A Schur complement for hard-core bosons on a graph of seven sites and 16 bonds

The bonds ⟨ij⟩ are 1–2, 1–3, 1–4, 1–5, 1–6, 2–5, 2–6, 2–7, 3–5, 3–6, 3–7, 4–5, 4–6, 4–7, 5–7, 6–7. N bosons, at most one to a site, have H = Σ [V nᵢnⱼ − t(bᵢ†bⱼ + bⱼ†bᵢ)]. Enclose the lowest eigenvalue E₀ for
  (a) N = 4; t = 1; V = 2
  (b) N = 4; t = 1; V = 3
  (c) N = 4; t = 3; V = 1
  (d) N = 4; t = 1; V = 4

Bounds, including intermediate ones, are rounded outwards (lower ones down, upper ones up). Percentages come from the rounded numbers as printed.

(a) No off-diagonal element is positive, so by Perron–Frobenius some ground state is nonnegative and has every symmetry. Up to the site permutations (1 5 7 6), (1 7), (2 3) and (2 4), the amplitudes (with their weights) are ψ₁ on 1111000 (4), ψ₂ on 1110100 (12), ψ₃ on 1110001 (6), ψ₄ on 1100110 (12), ψ₅ on 1000111 (1). The weight w counts the configurations that share an amplitude. H is symmetric for the squared norm Σ wψ², and ⟨H⟩ = Σ wψ(Hψ)/Σ wψ². On the amplitudes, H acts as
  (Hψ)₁ = 4ψ₁ − 6ψ₂ − 3ψ₃
  (Hψ)₂ = −2ψ₁ + 10ψ₂ − 2ψ₃ − 4ψ₄
  (Hψ)₃ = −2ψ₁ − 4ψ₂ + 8ψ₃ − 4ψ₄
  (Hψ)₄ = −4ψ₂ − 2ψ₃ + 8ψ₄ − ψ₅
  (Hψ)₅ = −12ψ₄ + 8ψ₅

Single out ψ₁, which has the lowest diagonal entry. Call its index a, and write Hₐₖ for the coefficient of ψₖ in (Hψ)ₐ. The block Q of the other amplitudes has no positive off-diagonal element. So for any positive vector u, it exceeds the diagonal matrix of the ratios dₖ = (Qu)ₖ/uₖ by a sum of squares. Eliminating those amplitudes then proves H ≥ E, if E is below every dₖ and Σₖ HₐₖHₖₐ/(dₖ − E) ≤ Hₐₐ − E. With u = (16, 22, 15, 21) the ratios are 7/2, 26/11, −3/5, −4/7, and E = −0.76 passes:
  12/(7/2 + 0.76) + 6/(26/11 + 0.76) ≤ 4.7378 ≤ 4 + 0.76 = 4.76.

For an upper bound, ψ = (17, 8, 11, 7, 10) has Hψ = (−13, −4, −6, −8, −4) and ⟨H⟩ = (−884 − 384 − 396 − 672 − 40)/(1156 + 768 + 726 + 588 + 100) = −1188/1669 ≤ −0.7118. Second-order perturbation theory, Hₐₐ − Σₖ HₐₖHₖₐ/(Hₖₖ − Hₐₐ), gives 4 − 2 − 3/2 = 0.5, provably too high.

Hence −0.76 ≤ E₀ ≤ −0.7118, a gap of 0.72% of the trial energy's depth below the best unsymmetrized configuration (at 6). Numerically (uncertified) E₀ ≈ −0.7157, so the lower bound has 92% of the slack.

(b) Now
  (Hψ)₁ = 7ψ₁ − 6ψ₂ − 3ψ₃
  (Hψ)₂ = −2ψ₁ + 15ψ₂ − 2ψ₃ − 4ψ₄
  (Hψ)₃ = −2ψ₁ − 4ψ₂ + 12ψ₃ − 4ψ₄
  (Hψ)₄ = −4ψ₂ − 2ψ₃ + 13ψ₄ − ψ₅
  (Hψ)₅ = −12ψ₄ + 12ψ₅

Single out ψ₁. With u = (2, 3, 2, 3) the ratios are 8, 20/3, 9/2, 4, and E = 2.98 passes:
  12/(8 − 2.98) + 6/(20/3 − 2.98) ≤ 4.0180 ≤ 7 − 2.98 = 4.02.

For an upper bound, ψ = (14, 5, 7, 4, 6) has Hψ = (47, 17, 20, 12, 24) and ⟨H⟩ = (2632 + 1020 + 840 + 576 + 144)/(784 + 300 + 294 + 192 + 36) = 2606/803 ≤ 3.2454. Second-order perturbation theory gives 7 − 3/2 − 6/5 = 4.3, provably too high.

Hence 2.98 ≤ E₀ ≤ 3.2454, a gap of 4.6% of the trial energy's depth below the best unsymmetrized configuration (at 9). Numerically E₀ ≈ 3.2395, so the lower bound has 98% of the slack.

(c) Now
  (Hψ)₁ = −3ψ₁ − 18ψ₂ − 9ψ₃
  (Hψ)₂ = −6ψ₁ + 5ψ₂ − 6ψ₃ − 12ψ₄
  (Hψ)₃ = −6ψ₁ − 12ψ₂ + 4ψ₃ − 12ψ₄
  (Hψ)₄ = −12ψ₂ − 6ψ₃ − ψ₄ − 3ψ₅
  (Hψ)₅ = −36ψ₄ + 4ψ₅

Single out ψ₁. With u = (8, 10, 9, 12) the ratios are −16, −82/5, −67/3, −23, and E = −23.95 passes:
  108/(−16 + 23.95) + 54/(−82/5 + 23.95) ≤ 20.7373 ≤ −3 + 23.95 = 20.95.

For an upper bound, ψ = (7, 5, 6, 5, 7) has Hψ = (−165, −113, −138, −122, −152) and ⟨H⟩ = (−4620 − 6780 − 4968 − 7320 − 1064)/(196 + 300 + 216 + 300 + 49) ≤ −23.3289. Second-order perturbation theory gives −3 − 27/2 − 54/7 ≈ −24.214, provably too low.

Hence −23.95 ≤ E₀ ≤ −23.3289, a gap of 2.4% of the trial energy's depth below the best unsymmetrized configuration (at 3). Numerically E₀ ≈ −23.3442, so the lower bound has 98% of the slack.

(d) Now
  (Hψ)₁ = 10ψ₁ − 6ψ₂ − 3ψ₃
  (Hψ)₂ = −2ψ₁ + 20ψ₂ − 2ψ₃ − 4ψ₄
  (Hψ)₃ = −2ψ₁ − 4ψ₂ + 16ψ₃ − 4ψ₄
  (Hψ)₄ = −4ψ₂ − 2ψ₃ + 18ψ₄ − ψ₅
  (Hψ)₅ = −12ψ₄ + 16ψ₅

Single out ψ₁. With u = (2, 3, 2, 3) the ratios are 13, 32/3, 19/2, 8, and E = 6.62 passes:
  12/(13 − 6.62) + 6/(32/3 − 6.62) ≤ 3.3636 ≤ 10 − 6.62 = 3.38.

With u = (9, 14, 7, 10) the ratios are 124/9, 80/7, 52/7, 38/5, and E = 6.91 passes:
  12/(124/9 − 6.91) + 6/(80/7 − 6.91) ≤ 3.0752 ≤ 10 − 6.91 = 3.09.

For an upper bound, ψ = (14, 4, 6, 3, 4) has Hψ = (98, 28, 40, 22, 28) and ⟨H⟩ = (5488 + 1344 + 1440 + 792 + 112)/(784 + 192 + 216 + 108 + 16) = 2294/329 ≤ 6.9727. Second-order perturbation theory gives 10 − 6/5 − 1 = 7.8, provably too high.

Hence 6.91 ≤ E₀ ≤ 6.9727, a gap of 1.2% of the trial energy's depth below the best unsymmetrized configuration (at 12). Numerically E₀ ≈ 6.9705, so the lower bound has 96% of the slack.